Lattice gas on the lattice of corner-sharing octahedra, with a hard core, V₂′, V₃ and V₄

The infinite lattice of corner-sharing octahedra consists of the integer points (x, y, z) with exactly one odd coordinate, with metric R² = x² + y² + z². Each site has an occupation n = 0 or 1, and H = Σ V nᵢnⱼ, counting each pair once, with couplings labelled by symmetry class. No two particles may form a pair of class 1 or 2.

class | R² | example | pairs per site
1 | 2 | (1,0,0) to (0,1,0) | 4
2 | 4 | (0,1,0) to (2,1,0), ends share 2 class-1 neighbours | 2
2′ | 4 | (−1,0,0) to (1,0,0), ends share 4 class-1 neighbours | 1
3 | 6 | (2,1,0) to (0,0,1) | 8
4 | 8 | (−1,0,0) to (1,2,0), a site at its midpoint | 4

Bound the least energy per site E₀ at each density θ from 0 to close packing, for (V₂′, V₃, V₄) = (3, 1, −1), (−8, 5, 7), (6, 5, 1) and (1, 1, 1).

With spatial averages θ = ⟨n⟩ and P = ⟨nᵢnⱼ⟩, the energy per site is E = V₂′P₂′ + 8V₃P₃ + 4V₄P₄. An inequality that holds in every state of a small cluster can be averaged over all the cluster's symmetry images. That makes it a linear constraint on these moments in any configuration, periodic or not. Below, a, b, c, … are the values on a cluster's sites, in order, and brackets give the classes of their pairs. Coexisting domains of two structures attain the chord between their points (θ, E). Kanamori's method proves a chord to be E₀ by writing E minus the chord as a sum of nonnegative terms.

For (3, 1, −1), E = 3P₂′ + 8P₃ − 4P₄. A search of periodic cells suggests these structures, with moments (θ, P₂′, P₃, P₄):
I: the empty lattice; (0, 0, 0, 0); E = 0
II: particles only at (0,1,0), with periods (2,2,0), (2,0,2), (0,2,2) (6-site cell, space group I4/mmm); (1/6, 0, 0, 1/6); E = −2/3
III: particles only at (0,0,−1), (2,1,0), (0,3,0), (0,0,1), (1,2,2), (3,2,2), with periods (4,0,0), (2,4,0), (2,0,4) (24-site cell, space group I4/mcm); (1/4, 1/6, 1/8, 1/24); E = 4/3

On the 4-site cluster a (1,0,0), b (3,0,0), c (0,1,0), d (1,2,0) [ac, ad, cd excluded; ab in class 2′; bd in 4; bc in a further class 5, with R² = 10], the integer N = a−b+c+d has ⟨N⟩ = 2θ and ⟨N²⟩ = 4θ − 2P₂′ − 2P₄ − 2P₅, so N(N−1) ≥ 0 gives θ − P₂′ − P₄ − P₅ ≥ 0. On the tetrahedron a (−1,0,0), b (1,2,0), c (0,0,1), d (2,0,1) [ac, cd excluded; bc, bd in 3; ab in 4; ad in 5], N = a−b+c+d has ⟨N⟩ = 2θ and ⟨N²⟩ = 4θ − 4P₃ − 2P₄ + 2P₅, so N(N−1) ≥ 0 gives θ − 2P₃ − P₄ + P₅ ≥ 0. Adding these two cancels P₅ and leaves L₁ = 2θ − P₂′ − 2P₃ − 2P₄ ≥ 0.
Chord I–II is exact, as E + 4θ = 2L₁ + 5P₂′ + 12P₃ ≥ 0.
On a (1,0,0), b (0,1,0), c (2,1,0), d (1,2,0), e (0,0,1), f (2,0,1) [ab, ac, ad, ae, af, bc, bd, be, cd, cf, ef excluded; bf, ce, de, df in 3], N = a+b+c+d+e+f has ⟨N⟩ = 6θ and ⟨N²⟩ = 6θ + 8P₃, so (N−1)(N−2) ≥ 0 gives L₂ = 1 − 6θ + 4P₃ ≥ 0.
On the regular octahedron a (0,0,−1), b (0,−1,0), c (−1,0,0), d (1,0,0), e (0,1,0), f (0,0,1) [ab, ac, ad, ae, bc, bd, bf, ce, cf, de, df, ef excluded; af, be, cd in 2′], N = a+b+c+d+e+f has ⟨N⟩ = 6θ and ⟨N²⟩ = 6θ + 6P₂′, so (N−1)(N−2) ≥ 0 gives L₃ = 1 − 6θ + 3P₂′ ≥ 0.
Chord II–III is exact, as E − (24θ − 14/3) = 2L₁ + 3L₂ + (5/3)L₃ ≥ 0.
On (2,1,0), (1,2,0), (0,0,1) [ab excluded; ac, bc in 3], (a+b−c)(a+b−c−1) ≥ 0 gives L₄ = θ − 2P₃ ≥ 0.
Also 1/4 − θ = (1/4)L₂ + (1/2)L₄, so III is close-packed.

So at chemical potential μ the ground state has θ = 1/6 for −4 < μ < 24. A linear program at fixed θ also bounds E₀, starting from the range that the one-site moment leaves each term alone (Fréchet's inequalities). The table gives its bound at the θ of II and III as larger clusters are admitted, and the worst gap there, relative to |E| = 4/3 of III.

θ | 1/6 | 1/4 | gap
each term alone (Fréchet) | −2/3 | −1 | 175%
plus L on ≤ 3 sites | −2/3 | −1 | 175%
plus L on ≤ 4 sites | −2/3 | −1 | 175%
plus L on ≤ 6 sites | −2/3 | 4/3 | 0

For (−8, 5, 7), E = −8P₂′ + 40P₃ + 28P₄. The candidates are:
I: θ = 0, E = 0
IV: particles only where y + z ≡ 0 mod 4 (6-site cell, space group P4/mmm); (1/6, 1/6, 0, 0); E = −4/3
V: particles only at (2,1,0), (2,3,0), (0,0,1), (1,2,2), (3,2,2), (0,0,3), with periods (4,0,0), (0,4,0), (0,0,4) (24-site cell, space group Pm-3n); (1/4, 1/4, 1/8, 0); E = 3

On (−1,0,0), (1,0,0), (1,2,0) [bc excluded; ab in 2′; ac in 4], (b+c−a)(b+c−a−1) ≥ 0 gives L₅ = θ − P₂′ − P₄ ≥ 0.
Chord I–IV is exact, as E + 8θ = 8L₅ + 40P₃ + 36P₄ ≥ 0.
Chord IV–V is exact, as E − (52θ − 10) = 10L₂ + 8L₅ + 36P₄ ≥ 0.
So θ = 1/6 for −8 < μ < 52. At θ = 1/4 the linear program's bound, with Fréchet's inequalities always kept, drops from 3 to −2 without L₂. No other single L matters there.

For (6, 5, 1), E = 6P₂′ + 40P₃ + 4P₄. The candidates are:
I: θ = 0, E = 0
VI: particles only at (0,0,1), with periods (2,2,2), (2,−2,2), (−2,2,2) (12-site cell, space group I4/mmm); (1/12, 0, 0, 0); E = 0
VII: particles only where 9x + 3y + 2z ≡ 0, 3, 12 mod 24 (36-site cell, space group Aem2); (1/9, 0, 0, 1/72); E = 1/18
II: θ = 1/6, E = 2/3
VIII: particles only at (2,1,0), (0,0,1), (1,2,2), (0,1,4), with periods (2,0,2), (0,4,0), (−2,2,4) (18-site cell, space group Imma); (2/9, 1/9, 1/12, 1/36); E = 37/9
III: θ = 1/4, E = 37/6

Chord I–VI is exact, as E = 6P₂′ + 40P₃ + 4P₄ ≥ 0.
On a (0,0,−1), b (2,0,−1), c (0,2,−1), d (0,−1,0), e (2,−1,0), f (−1,0,0), g (1,0,0), k (0,1,0), l (2,1,0), m (−1,2,0), o (1,2,0), p (0,0,1), r (2,0,1), s (0,2,1), t (2,2,1), u (0,−1,2), v (−1,0,2), w (1,0,2), β (0,1,2), γ (2,1,2), ζ (1,2,2), add these lines, whose means follow the arrows:
  t + γ + ζ − 2(a + b + c + d + e + f + m + u + v) − 3(l + o + r + s + w + β) − 5(g + k + p) → −48θ
  2(ap + br + cs + dk + el + fg + mo + uβ + vw) → 18P₂′
  4(ae + am + bd + cf + dv + fu) + 3(gs + gβ + kr + kw + lp + ls + lw + op + or + oβ + rβ + sw) + 2(al + ao + bk + bo + cg + cl + dr + dw + ep + ew + fs + fβ + gu + kv + mp + mβ + ru + sv) + gt + gγ + kt + kζ + lζ + oγ + pγ + pζ + rζ + sγ + tw + tβ → 108P₃
  2(ar + as + bp + cp + dl + dβ + ek + fo + fw + gm + gv + ku) → 24P₄
  lβ + ow + rs − (gζ + kγ + pt) → 0, in a further class 4′, with R² = 8
  2(bm + bu + bβ + ce + cv + cw + es + ev + lv + mr + mu + ou) − 2(aγ + aζ + bζ + cγ + dt + dζ + eζ + ft + fγ + mγ + tu + tv) → 0, in a further class 7, with R² = 14
Over 1,369 allowed states the least sum is −5, so L₆ = 5 − 48θ + 18P₂′ + 108P₃ + 24P₄ ≥ 0.
Chord VI–VII is not proved: E − (2θ − 5/24) = (1/24)L₆ + (21/4)P₂′ + (71/2)P₃ + 3P₄ ≥ 0 falls 1/24 short, at moments (5/48, 0, 0, 0) for which no structure was found.
On a (0,0,−1), b (2,0,−1), c (0,−1,0), d (2,−1,0), e (1,0,0), f (0,1,0), g (2,1,0), k (1,2,0), l (0,0,1), m (2,0,1), o (0,2,1), p (2,2,1), r (1,0,2), s (0,1,2), t (2,1,2), u (1,2,2), add:
  −(k + o + p + r + s + t + u) − 6(a + b + c + d) − 7(e + f + g + l + m) → −66θ
  6(al + bm + cf + dg) → 24P₂′
  7(fm + gl) + 6(ad + ag + ak + bc + bf + bk + cm + cr + dl + dr) + eo + ep + es + et + fp + fr + fu + go + gr + gu + kl + km + ks + kt + lt + lu + ms + mu + or + ot + pr + ps → 96P₃
  6(am + bl + cg + df) → 24P₄
  eu + ft + gs + lp + mo − 5kr → 0, in class 4′
Over 249 allowed states the least sum is −7, so L₇ = 7 − 66θ + 24P₂′ + 96P₃ + 24P₄ ≥ 0.
Chord VII–II is exact, as E − (11θ − 7/6) = (1/6)L₇ + 2P₂′ + 24P₃ ≥ 0.
On a (1,0,−2), b (0,0,−1), c (2,0,−1), d (1,−2,0), e (0,−1,0), f (2,−1,0), g (1,0,0), k (0,1,0), l (2,1,0), m (1,2,0), o (0,0,1), p (2,0,1), r (0,2,1), s (2,2,1), t (1,0,2), u (0,1,2), v (2,1,2), add:
  −(m + t) − 2(a + d) − 3(b + c + e + f) − 4(k + l + o + p) − 6g → −40θ
  bo + cp + ek + fl → 4P₂′
  2(bf + bl + ce + ck + ep + fo + kp + lo) + ae + af + ak + al + bd + cd + do + dp + kt + lt + mo + mp → 28P₃
  2(bp + co + el + fk) − (br + cs + eu + fv) → 4P₄
  ao + ap + dk + dl − (bu + cv + er + fs) → 0, in class 5
Over 441 allowed states the least sum is −6, so L₈ = 3 − 20θ + 2P₂′ + 14P₃ + 2P₄ ≥ 0.
Chord II–VIII is exact, as E − (62θ − 29/3) = 3L₂ + (2/3)L₃ + 2L₈ ≥ 0.
On a (0,0,−1), b (0,−1,0), c (−1,0,0), d (1,0,0), e (0,1,0), f (2,1,0), g (1,2,0), k (2,0,1), add:
  −(a + b + d + e + f + g) → −6θ
  be → P₂′
  af + ag → 2P₃
  bf + cg → 2P₄
  bg − ck → 0, in class 5
Over 26 allowed states the least sum is −1, so L₉ = 1 − 6θ + P₂′ + 2P₃ + 2P₄ ≥ 0.
Chord VIII–III is exact, as E − (74θ − 37/3) = 9L₂ + (4/3)L₃ + 2L₉ ≥ 0.
So θ = 1/6 for 11 < μ < 62 and θ = 2/9 for 62 < μ < 74. This leaves out the structures next to an unproved chord. At θ = 1/4 the linear program's bound drops from 37/6 to 17/3 without L₂, 11/2 without L₃ and 6 without L₉. No other single L matters there.

For (1, 1, 1), E = P₂′ + 8P₃ + 4P₄. The candidates are:
I: θ = 0, E = 0
VI: θ = 1/12, E = 0
IV: θ = 1/6, E = 1/6
IX: particles only at (0,1,−2), (0,3,−2), (2,1,0), (2,3,0), (0,0,1), (1,2,2), (3,2,2), (1,0,4), (3,0,4), (0,2,5), with periods (4,0,0), (0,4,0), (2,2,8) (48-site cell, space group I4₁/amd); (5/24, 1/6, 1/16, 0); E = 2/3
V: θ = 1/4, E = 5/4

Chord I–VI is exact, as E = P₂′ + 8P₃ + 4P₄ ≥ 0.
Chord VI–IV is not proved: E − (2θ − 5/24) = (1/24)L₆ + (1/4)P₂′ + (7/2)P₃ + 3P₄ ≥ 0 falls 1/24 short, at moments (5/48, 0, 0, 0) for which no structure was found.
On a (0,0,−1), b (2,0,−1), c (0,2,−1), d (2,2,−1), e (0,−1,0), f (2,−1,0), g (−1,0,0), k (1,0,0), l (0,1,0), m (2,1,0), o (−1,2,0), p (1,2,0), r (0,0,1), s (2,0,1), t (0,2,1), u (2,2,1), v (0,−1,2), w (2,−1,2), β (−1,0,2), γ (1,0,2), ζ (0,1,2), η (2,1,2), κ (−1,2,2), ξ (1,2,2), add:
  −2(b + c + d + f + o + v + w + β + κ) − 4(m + p + s + t + γ + ζ) − 10(k + l + r) → −72θ
  2(ar + el + gk) → 6P₂′
  3(kt + kζ + ls + lγ + mr + pr) + 2(bl + ck + dk + dl + fr + kv + kw + lβ + lκ + or + rw + rκ) + mt + mγ + mξ + ps + pζ + pη + sζ + sξ + tγ + tη + uγ + uζ − (ku + kη + lu + lξ + rη + rξ) → 48P₃
  2(br + cr + fl + ko + kβ + lv) → 12P₄
  mζ + pγ + st − (kξ + lη + ru) → 0, in class 4′
  2(dr + kκ + lw) − 2(au + eη + gξ) → 0, in a further class 6, with R² = 12
  2(bo + bv + cf + cβ + fβ + ov) − 2(aη + aξ + eu + eξ + gu + gη) → 0, in class 7
Over 3,227 allowed states the least sum is −11, so L₁₀ = 11 − 72θ + 6P₂′ + 48P₃ + 12P₄ ≥ 0.
Chord IV–IX is exact, as E − (12θ − 11/6) = (1/6)L₁₀ + 2P₄ ≥ 0.
On a cluster of 15 sites, optimized weights (not listed), checked on all 213 allowed states, give L₁₁ = 9 − 56θ + 4P₂′ + 32P₃ + 16P₄ ≥ 0.
Chord IX–V is exact, as E − (14θ − 9/4) = (1/4)L₁₁ ≥ 0.
So θ = 5/24 for 12 < μ < 14. This leaves out the structures next to an unproved chord.

The searches whose results were kept took 1 s, with candidate clusters and inequalities already listed.